Overlapping pair projectors on a tree of eight sites

Each site has d states, and Pᵢⱼ projects two sites on the pair state (i,j) = Σₖ|kk⟩/√d. Enclose the lowest eigenvalue E₀ of
  (a) H = −P₁₂ − P₂₃ − 2P₃₄ − 4P₄₅ − 2P₄₆ − P₆₇ − P₇₈, with d = 3
  (b) H = −2P₁₂ − 2P₂₃ − P₃₄ − P₄₅ − P₄₆ − 2P₆₇ − 2P₇₈, with d = 3
  (c) H = −2P₁₂ − 2P₂₃ − P₃₄ − P₄₅ − 2P₄₆ − 2P₆₇ − 2P₇₈, with d = 4
  (d) H = −3P₁₂ − 3P₂₃ − 2P₃₄ − 2P₄₅ − 2P₄₆ − 3P₆₇ − 3P₇₈, with d = 4

Bounds, including intermediate ones, are rounded outwards (lower ones down, upper ones up). Percentages come from the rounded numbers as printed.

(a) Giving each term its own lowest eigenvalue, E₀ ≥ −12. Two projectors that share a site obey PP′P = P/d², so their ranges overlap by 1/d. Divide each bond's coupling into weights w for its two ends. Around one site, Σ wP is then at most the top eigenvalue of the Gram matrix with diagonal w and other entries √(ww′)/d. That matrix is diagonal plus rank one, so a number λ, no less than any w, is at least that eigenvalue if Σ w/(dλ − (d − 1)w) ≤ 1. Split −H into the left sides of
  P₁₂ + P₂₃ ≤ 4/3, as 1/2 + 1/2 = 1
  2P₃₄ + 4P₄₅ + 2P₄₆ ≤ 4.83, as 2/10.49 + 4/6.49 + 2/10.49 ≤ 0.9977
  P₆₇ + P₇₈ ≤ 4/3, as 1/2 + 1/2 = 1
So E₀ ≥ −2249/300 ≥ −7.4967.

For an upper bound, take 3a + 2b + c with a = (1,2)(3,6)(4,5)(7,8), b = (1,2)(3,8)(4,5)(6,7), c = (1,2)(3,4)(5,6)(7,8). Two such products, drawn together, form loops, and overlap by d^(loops − pairs). Pᵢⱼ multiplies that by 1 if i and j are an odd number of steps apart on a loop, by 1/d if an even number, and by 1/d² if on different loops. So
  ⟨a|H|a⟩ = −(6 + 6/9) = −20/3
  ⟨a|b⟩ = 1/3, ⟨a|H|b⟩ = −(1/3)(7 + 5/9) = −68/27
  ⟨a|c⟩ = 1/3, ⟨a|H|c⟩ = −(1/3)(8 + 2/3 + 2/9) = −80/27
  ⟨b|H|b⟩ = −(6 + 6/9) = −20/3
  ⟨b|c⟩ = 1/9, ⟨b|H|c⟩ = −(1/9)(9 + 2/3 + 1/9) = −88/81
  ⟨c|H|c⟩ = −(4 + 8/9) = −44/9
and ⟨H⟩ = [9·(−20/3) + 12·(−68/27) + 6·(−80/27) + 4·(−20/3) + 4·(−88/81) − 44/9]/[9 + 12·(1/3) + 6·(1/3) + 4 + 4·(1/9) + 1] = −1457/207 ≤ −7.0386.

Hence −7.4967 ≤ E₀ ≤ −7.0386, a gap of 8.0% of the trial energy's depth below the spectrum's mean (at −4/3). Numerically (uncertified) E₀ ≈ −7.4028, so the upper bound has 80% of the slack.

(b) Term by term, E₀ ≥ −11. Split −H into the left sides of
  2P₁₂ + 2P₂₃ ≤ 8/3, as 2/4 + 2/4 = 1
  P₃₄ + P₄₅ + P₄₆ ≤ 5/3, as 1/3 + 1/3 + 1/3 = 1
  2P₆₇ + 2P₇₈ ≤ 8/3, as 2/4 + 2/4 = 1
So E₀ ≥ −7.

For an upper bound, take 2a + 2b + c with a = (1,2)(3,4)(5,6)(7,8), b = (1,2)(3,4)(5,8)(6,7), c = (1,4)(2,3)(5,6)(7,8). So
  ⟨a|H|a⟩ = −(5 + 6/9) = −17/3
  ⟨a|b⟩ = 1/3, ⟨a|H|b⟩ = −(1/3)(7 + 4/9) = −67/27
  ⟨a|c⟩ = 1/3, ⟨a|H|c⟩ = −(1/3)(7 + 4/9) = −67/27
  ⟨b|H|b⟩ = −(5 + 6/9) = −17/3
  ⟨b|c⟩ = 1/9, ⟨b|H|c⟩ = −(1/9)(9 + 2/9) = −83/81
  ⟨c|H|c⟩ = −(4 + 7/9) = −43/9
and ⟨H⟩ = [4·(−17/3) + 8·(−67/27) + 4·(−67/27) + 4·(−17/3) + 4·(−83/81) − 43/9]/[4 + 8·(1/3) + 4·(1/3) + 4 + 4·(1/9) + 1] = −6803/1089 ≤ −6.2470.

Hence −7 ≤ E₀ ≤ −6.2470, a gap of 15% of the trial energy's depth below the spectrum's mean (at −11/9). Numerically E₀ ≈ −6.8135, so the upper bound has 75% of the slack.

(c) Term by term, E₀ ≥ −12. Split −H into the left sides of
  2P₁₂ + 2P₂₃ ≤ 2.5, as 2/4 + 2/4 = 1
  P₃₄ + P₄₅ + (3/2)P₄₆ ≤ 1.83, as 1/4.32 + 1/4.32 + 1.5/2.82 ≤ 0.9949
  (1/2)P₄₆ + (1/2)P₆₇ ≤ 0.625, as 0.5/1 + 0.5/1 = 1
  (3/2)P₆₇ + 2P₇₈ ≤ 2.25, as 1.5/4.5 + 2/3 = 1
So E₀ ≥ −7.205.

For an upper bound, take a + b with a = (1,2)(3,5)(4,6)(7,8), b = (1,5)(2,3)(4,6)(7,8). So
  ⟨a|H|a⟩ = −(6 + 6/16) = −51/8
  ⟨a|b⟩ = 1/4, ⟨a|H|b⟩ = −(1/4)(8 + 4/16) = −33/16
  ⟨b|H|b⟩ = −(6 + 6/16) = −51/8
and ⟨H⟩ = [−51/8 + 2·(−33/16) − 51/8]/[1 + 2·(1/4) + 1] = −27/4 = −6.75.

Hence −7.205 ≤ E₀ ≤ −6.75, a gap of 7.6% of the trial energy's depth below the spectrum's mean (at −3/4).

(d) Term by term, E₀ ≥ −18. Split −H into the left sides of
  3P₁₂ + 3P₂₃ ≤ 3.75, as 3/6 + 3/6 = 1
  2P₃₄ + 2P₄₅ + 2P₄₆ ≤ 3, as 2/6 + 2/6 + 2/6 = 1
  3P₆₇ + 3P₇₈ ≤ 3.75, as 3/6 + 3/6 = 1
So E₀ ≥ −21/2 = −10.5.

For an upper bound, take a + b + c with a = (1,2)(3,4)(5,6)(7,8), b = (1,2)(3,4)(5,8)(6,7), c = (1,2)(3,5)(4,6)(7,8). So
  ⟨a|H|a⟩ = −(8 + 10/16) = −69/8
  ⟨a|b⟩ = 1/4, ⟨a|H|b⟩ = −(1/4)(11 + 7/16) = −183/64
  ⟨a|c⟩ = 1/4, ⟨a|H|c⟩ = −(1/4)(10 + 2/4 + 6/16) = −87/32
  ⟨b|H|b⟩ = −(8 + 10/16) = −69/8
  ⟨b|c⟩ = 1/16, ⟨b|H|c⟩ = −(1/16)(13 + 2/4 + 3/16) = −219/256
  ⟨c|H|c⟩ = −(8 + 10/16) = −69/8
and ⟨H⟩ = [−69/8 + 2·(−183/64) + 2·(−87/32) − 69/8 + 2·(−219/256) − 69/8]/[1 + 2·(1/4) + 2·(1/4) + 1 + 2·(1/16) + 1] = −1653/176 ≤ −9.3920.

Hence −10.5 ≤ E₀ ≤ −9.3920, a gap of 13% of the trial energy's depth below the spectrum's mean (at −9/8).